Temple and Schur bounds for Mn₄ as a centred triangle

All 4 sites are Mn³⁺ (s = 2). H = Σ J Sᵢ·Sⱼ over 6 bonds (model values, cm⁻¹):
J = 4 on 2–3, 2–4
J = −4 on 1–3, 1–4
J = 3 on 3–4
J = −3 on 1–2
Bound E(S), the lowest energy of total spin S, and find the ground state's spin.

Bounds are rounded outwards (lower ones down, upper ones up), and the squared elements w and the terms of Schur's sum are rounded up. Errors and differences come from the printed numbers.

With S(…) summing spins, H is H₀ = 3 S₃·S₄ + 4 S₂·S(3,4) − 4 S₁·S(2,3,4) plus V = S₁·S₂. If S(3,4) and S(2,3,4) have spins a and b, H₀ has Kambe's levels ε = −0.5 a(a+1) + 4 b(b+1) − 2 S(S+1) − 18. Also S₁·S₂ ≥ −2×(2 + 1) = −6.

By Weyl, a sector's nth level is at least its nth ε − 6; ρ is this bound for n = 2. Its first Kambe state has ⟨H⟩ = η ≥ E, where each bond of V adds J × projection factors × the dot product of the groups it joins. V's squared elements w to other states follow from 6j symbols, and only nonzero ones are listed. Temple gives E ≥ η − Σw/(ρ − η) if η < ρ. The Schur complement gives E ≥ L if L < ρ and Σ w/(ε − 6 − L) ≤ η − L.

S = 4, 15 multiplets: (a, b) = (4, 2) at ε = −44, (3, 2) at −40, (2, 2) at −37, (1, 2) at −35, …
  η = −44 + 1×(−2/3)×4 = −140/3, between −46.6667 and −46.6666, and ρ = −46.
  To (4, 3) at −20: w < 7.937
  Temple: E ≥ −46.6667 − 7.937/0.6666 ≥ −58.574, worse than Weyl's −50.
  Schur: L = −47.044 works, as 7.937/21.044 ≤ 0.3772 ≤ 0.3773.

S = 3, 17 multiplets: (a, b) = (3, 1) at ε = −40, (2, 1) at −37, (1, 1) at −35, (4, 2) at −28, …
  η = −40 + 1×(−1)×2 = −42, and ρ = −43.
  To (3, 2) at −24: w = 48/5 = 9.6
  Temple fails, as η ≥ ρ.
  Schur: L = −43.001 works, as 9.6/13.001 ≤ 0.7385 ≤ 1.001. Only L < ρ stops L from rising, although V doesn't couple the first state to the second.

S = 5, 10 multiplets: (a, b) = (4, 3) at ε = −40, (3, 3) at −36, (2, 3) at −33, (1, 3) at −31, …
  η = −40 + 1×(−1/12)×6 = −40.5, and ρ = −42.
  To (4, 4) at −8: w = 33/4 = 8.25
  Temple fails, as η ≥ ρ.
  Schur: L = −42.001 works, as 8.25/28.001 ≤ 0.2947 ≤ 1.501. Only L < ρ stops L from rising, although V doesn't couple the first state to the second.

Diagonalization certifies −46.96376 ≤ E(4) ≤ −46.96375. Errors from that upper end, relative to η − E ≈ −46.6666 + 46.96375 = 0.29715, with Schur and Ritz keeping the lowest Kambe states exactly:
  Weyl: ≥ −50 (1022%)
  Temple: ≥ −58.574 (3907%)
  1 to 5 states: ≥ −47.044 (27%), ≤ −46.6666 (100%)
  9 states: ≥ −46.96395 (0.067%), ≤ −46.9619 (0.62%)
  14 states: ≥ −46.96376 (<0.01%), ≤ −46.96375 (<0.01%)
Second-order perturbation theory, −46.6666 − 7.937/24 ≈ −46.997, is too low by 11% of η − E.

For other spins Weyl gives E(2) ≥ −39 from (2, 0), E(6) ≥ −38 from (4, 4), E(1) ≥ −26 from (3, 1), and no less for the rest. So S = 4 is lowest, by between −43.001 + 46.96375 = 3.96275 and −42 + 46.96376 = 4.96376 cm⁻¹.